Borromean windows of AABC and its parts, in hollow wells

Particles move in the three-dimensional continuum at zero total momentum, with H = Σkᵢpᵢ² + gΣxᵢⱼ v(rᵢⱼ), p = −i∇ and v(r) = −r exp(−r). Here k = ħ²/2m is 1 for A, 1/5 for B and 1/4 for C, and x is 1.7 for AA, 1 for AB, 1 for AC and 0 for BC. Like particles are bosons. For AAB, AAC, ABC and AABC, numbered as written, bound the critical g above which H has negative spectrum. Which can be bound while none of their parts is?

Bounds are rounded outwards (lower ones down, upper ones up), which can only narrow a proved window. The table's ratios come from the printed bounds, and are also rounded outwards.

Counting nodes at zero energy shows that p² + gv first binds at g₀ ∈ [0.67668, 0.67669]. So a pair binds at g₀(kᵢ + kⱼ)/x, which is in [0.7960, 0.7962] for AA, [0.8120, 0.8121] for AB and [0.8458, 0.8459] for AC.
If the kinetic energy T is at least Σaᵢⱼpᵢⱼ², with each pᵢⱼ conjugate to rᵢⱼ, then H ≥ 0 for g ≤ g₀ min(a/x). The naive shares (kᵢ + kⱼ)/(number of bodies − 1) drop each pair's overall motion, and Hall and Post's (kᵢ + kⱼ)(mᵢ + mⱼ)/Σm do not. Better still, take a simplex with squared edges Dᵢⱼ, put (Dⱼₗ − Dᵢₗ)/2Dᵢⱼ of each spectator's pₗ into pᵢⱼ, match T whenever pᵢ = −pⱼ and the rest vanish, and tune D until a is nearly proportional to x. Shares and their equations are exact rationals, used unrounded, and decimals of a/x are rounded down. In the other direction, a trial state has negative energy above g = ⟨T⟩/⟨−Σxv⟩.

AAB. For AA and AB, the naive a/x = (10/17, 3/5) gives 0.3980, and Hall and Post's (0.3361, 36/35) gives only 0.2274. Edges D₁₂ = 25 and D₁₃ = 19 give p₁₂ = (p₁ − p₂)/2 and p₁₃ = (p₁ − p₃)/2 − (3/19)p₂. Matching needs
a₁₂ + 0.8657 a₁₃ ≈ 2
(1/4) a₁₂ + 1.1170 a₁₃ ≈ 1.2
so T ≈ 1.327 p₁₂² + 0.7772 (p₁₃² + p₂₃²). Now a/x ≥ (0.7806, 0.7772), and nothing binds up to 0.5259. A Gaussian with ⟨r²⟩ ≈ (37.7, 29.5) has ⟨T⟩ ≤ 0.1979 and ⟨Σxv⟩ ≤ −0.2542, so its energy is negative from g = 0.7786.

AAC. For AA and AC, the naive a/x = (10/17, 5/8) gives 0.3980, and Hall and Post's (0.3921, 25/24) gives only 0.2653. Edges D₁₂ = 24 and D₁₃ = 19 give p₁₂ = (p₁ − p₂)/2 and p₁₃ = (p₁ − p₃)/2 − (5/38)p₂. Matching needs
a₁₂ + (288/361) a₁₃ = 2
(1/4) a₁₂ + (410/361) a₁₃ = 5/4
so T = (230/169) p₁₂² + (1083/1352) (p₁₃² + p₂₃²). Now a/x ≥ (0.8005, 0.8010), and nothing binds up to 0.5416. A Gaussian with ⟨r²⟩ ≈ (36.7, 29.9) has ⟨T⟩ ≤ 0.2041 and ⟨Σxv⟩ ≤ −0.2551, so its energy is negative from g = 0.8001.

ABC. For AB and AC, the naive a/x = (3/5, 5/8) gives 0.4060, and Hall and Post's (18/25, 5/8) gives 0.4229. Edges D₁₂ = 55, D₁₃ = 61 and D₂₃ = 56 give p₁₂ = (p₁ − p₂)/2 − (1/22)p₃, p₁₃ = (p₁ − p₃)/2 + (1/122)p₂ and p₂₃ = (p₂ − p₃)/2 + (3/56)p₁. Matching needs
a₁₂ + 0.2419 a₁₃ + 0.1993 a₂₃ ≈ 1.2
0.2975 a₁₂ + a₁₃ + 0.3064 a₂₃ ≈ 1.25
0.2066 a₁₂ + 0.2583 a₁₃ + a₂₃ ≈ 0.45
so T ≈ 0.9670 p₁₂² + 0.9617 p₁₃² + 0.001821 p₂₃². Now a/x ≥ (0.9670, 0.9617), and nothing binds up to 0.6507. A Gaussian with ⟨r²⟩ ≈ (31.4, 33.6, 31.4) has ⟨T⟩ ≤ 0.1338 and ⟨Σxv⟩ ≤ −0.1389, so its energy is negative from g = 0.9633.

AABC. For AA, AB and AC, the naive a/x = (0.3921, 2/5, 5/12) gives 0.2653, and Hall and Post's (0.2139, 0.6545, 25/44) gives only 0.1447. Edges D₁₂ = 93, D₁₃ = 75, D₁₄ = 80 and D₃₄ = 65 give p₁₂ = (p₁ − p₂)/2, p₁₃ = (p₁ − p₃)/2 − (3/25)p₂ − (1/10)p₄, p₁₄ = (p₁ − p₄)/2 − (13/160)p₂ − (1/16)p₃ and p₃₄ = (p₃ − p₄)/2 + (1/26)(p₁ + p₂). Matching needs
a₁₂ + 0.7688 a₁₃ + 0.6757 a₁₄ ≈ 2
(1/4) a₁₂ + 1.1444 a₁₃ + 0.3168 a₁₄ + 0.2130 a₃₄ ≈ 1.2
(1/4) a₁₂ + 0.3604 a₁₃ + 1.1754 a₁₄ + 0.2899 a₃₄ ≈ 1.25
(8/25) a₁₃ + 0.3828 a₁₄ + a₃₄ ≈ 0.45
so T ≈ 1.080 p₁₂² + 0.6355 (p₁₃² + p₂₃²) + 0.6383 (p₁₄² + p₂₄²) + 0.002264 p₃₄². Now a/x ≥ (0.6353, 0.6355, 0.6383), and nothing binds up to 0.4298. A Gaussian with ⟨r²⟩ ≈ (36.8, 30.2, 32.0, 26.3) has ⟨T⟩ ≤ 0.2507 and ⟨Σxv⟩ ≤ −0.3943, so its energy is negative from g = 0.6359.

Sums of correlated Gaussians (their number and time in brackets) give upper bounds. The last column is the critical g relative to the g at which one of the cluster's pairs first binds, so it is at most 1.
cluster | critical g ≥ | ≤, small basis | ≤, large basis | ratio
AAB | 0.5259 | 0.6337 (8, 0.1 s) | 0.6305 (32, 1.2 s) | [0.660, 0.793]
AAC | 0.5416 | 0.6515 (8, 0.1 s) | 0.6480 (32, 1.4 s) | [0.680, 0.815]
ABC | 0.6507 | 0.7631 (8, 0.1 s) | 0.7549 (32, 0.7 s) | [0.801, 0.930]
AABC | 0.4298 | 0.5466 (10, 0.3 s) | 0.5432 (48, 5.3 s) | [0.539, 0.683]
AAB is bound with no bound part for 0.6305 < g ≤ 0.7960. AAC is bound with no bound part for 0.6480 < g ≤ 0.7960. ABC is bound with no bound part for 0.7549 < g ≤ 0.8120. AABC has negative spectrum before any pair does, but AAB is only excluded up to 0.5259, so which of them binds first is undecided.